Solvable potentials from below for a well with exponential walls

(a) A particle on the line has H = −d²/dx² + V with V = 4e^(−2x) − 9e^(−x) + (1/4)e^x (ħ²/2m = 1). E₀ < E₁ < … are its levels. Bound the first levels from below, each by its own solvable potential, and enclose the spacing E₁ − E₀.
(b) As in (a), with V = 9e^(−2x) − 9e^(−x) + (1/4)e^x.

Bounds are rounded outwards (lower ones down, upper ones up). Percentages and bounds on E₁ − E₀ come from the rounded numbers as printed.

(a) Put y = e^(−x) > 0, so that y′ = −y and V = 4y² − 9y + 1/(4y).

By the min–max principle, V ≥ V₀ + C everywhere puts each level at least C above the matching level of V₀. The best V₀ can differ for each n.

Level n = 0. The Morse potential V₀ = 4y² − 46y/5 has levels eₙ = −(9/5 − n)² for n < 9/5, and a continuum from 0. Since
  y(V − V₀ − 4/9) = y²/5 − 4y/9 + 1/4 = (1/5)(y − 10/9)² + 1/324 ≥ 0
min–max gives E₀ ≥ −81/25 + 4/9 = −629/225.

Level n = 1. The Morse potential V₀ = 4y² − 10y has levels eₙ = −(2 − n)² for n < 2, and a continuum from 0. Since
  y(V − V₀ − 1) = y² − y + 1/4 = (y − 1/2)² ≥ 0
min–max gives E₁ ≥ −1 + 1 = 0.

Level n = 2. The Morse potential V₀ = 4y² − 14y has levels eₙ = −(3 − n)² for n < 3, and a continuum from 0. Since
  y(V − V₀ − 11/5) = 5y² − 11y/5 + 1/4 = 5(y − 11/50)² + 1/125 ≥ 0
min–max gives E₂ ≥ −1 + 11/5 = 6/5.

Upper bounds. The eigenvalues of H on any two-dimensional subspace, its Ritz values, lie above E₀ and E₁ in turn. Take φ = y^(3/2) e^(−5y/2) and the orthogonal χ = (y − 3/5)φ. Matrix elements are taken as (g, Hh) = ∫(g′h′ + Vgh). Averaging over the normalized φ², ⟨yⁿ⁺¹⟩/⟨yⁿ⟩ = (n + 3)/5, so ⟨1/y⟩ = 5/2, ⟨y⟩ = 3/5, ⟨y²⟩ = 12/25, ⟨y³⟩ = 12/25 and ⟨y⁴⟩ = 72/125. Then
  (φ, Hφ) = ⟨41y²/4 − 33y/2 + 9/4 + 1/(4y)⟩ = 123/25 − 99/10 + 9/4 + 5/8 = −421/200
  (φ, Hχ) = ⟨41y³/4 − 503y²/20 + 273y/20 − 11/10 − 3/(20y)⟩ = 123/25 − 1509/125 + 819/100 − 11/10 − 3/8 = −437/1000
  (χ, Hχ) = ⟨41y⁴/4 − 169y³/5 + 1637y²/50 − 1019y/100 + 51/100 + 9/(100y)⟩ = 738/125 − 2028/125 + 9822/625 − 3057/500 + 51/100 + 9/40 = 81/5000
  ‖χ‖² = ⟨y² − 6y/5 + 9/25⟩ = 12/25 − 18/25 + 9/25 = 3/25
The Ritz values solve (E + 421/200)(E − 27/200) = 190969/120000, so E₀ ≤ −197/200 − √((28/25)² + 190969/120000) < −2.67 and E₁ ≤ −197/200 + √((28/25)² + 190969/120000) < 0.71.

So −2.80 ≤ E₀ ≤ −2.67 and 0.00 ≤ E₁ ≤ 0.71, which gives 2.67 ≤ E₁ − E₀ ≤ 3.51. Numerically (not certified) the levels are −2.690, 0.630 and 3.476, so the lower bounds −2.80, 0.00 and 1.20 miss by 3.3%, 19% and 69% of the first spacing.

(b) Put y = e^(−x) > 0, so that y′ = −y and V = 9y² − 9y + 1/(4y).

Level n = 0. The Morse potential V₀ = 9y² − 11y has levels eₙ = −(4/3 − n)² for n < 4/3, and a continuum from 0. Since
  y(V − V₀ − 7/5) = 2y² − 7y/5 + 1/4 = 2(y − 7/20)² + 1/200 ≥ 0
min–max gives E₀ ≥ −16/9 + 7/5 = −17/45.

Level n = 1. The Morse potential V₀ = 9y² − 15y has levels eₙ = −(2 − n)² for n < 2, and a continuum from 0. Since
  y(V − V₀ − 12/5) = 6y² − 12y/5 + 1/4 = 6(y − 1/5)² + 1/100 ≥ 0
min–max gives E₁ ≥ −1 + 12/5 = 7/5.

Level n = 2. The Morse potential V₀ = 9y² − 21y has levels eₙ = −(3 − n)² for n < 3, and a continuum from 0. Since
  y(V − V₀ − 10/3) = 12y² − 10y/3 + 1/4 = 12(y − 5/36)² + 1/54 ≥ 0
min–max gives E₂ ≥ −1 + 10/3 = 7/3.

Upper bounds. Take φ = y^(3/2) e^(−9y/2) and the orthogonal χ = (y − 1/3)φ. Averaging over the normalized φ², ⟨yⁿ⁺¹⟩/⟨yⁿ⟩ = (n + 3)/9, so ⟨1/y⟩ = 9/2, ⟨y⟩ = 1/3, ⟨y²⟩ = 4/27, ⟨y³⟩ = 20/243 and ⟨y⁴⟩ = 40/729. Then
  (φ, Hφ) = ⟨117y²/4 − 45y/2 + 9/4 + 1/(4y)⟩ = 13/3 − 15/2 + 9/4 + 9/8 = 5/24
  (φ, Hχ) = ⟨117y³/4 − 147y²/4 + 45y/4 − 1/2 − 1/(12y)⟩ = 65/27 − 49/9 + 15/4 − 1/2 − 3/8 = −35/216
  (χ, Hχ) = ⟨117y⁴/4 − 51y³ + 55y²/2 − 19y/4 + 1/12 + 1/(36y)⟩ = 130/81 − 340/81 + 110/27 − 19/12 + 1/12 + 1/8 = 23/216
  ‖χ‖² = ⟨y² − 2y/3 + 1/9⟩ = 4/27 − 2/9 + 1/9 = 1/27
The Ritz values solve (E − 5/24)(E − 23/8) = 1225/1728, so E₀ ≤ 37/24 − √((4/3)² + 1225/1728) < −0.03 and E₁ ≤ 37/24 + √((4/3)² + 1225/1728) < 3.12.

So −0.38 ≤ E₀ ≤ −0.03 and 1.40 ≤ E₁ ≤ 3.12, which gives 1.43 ≤ E₁ − E₀ ≤ 3.50. Numerically (not certified) the levels are −0.075, 2.910 and 5.973, so the lower bounds −0.38, 1.40 and 2.33 miss by 10%, 51% and 122% of the first spacing.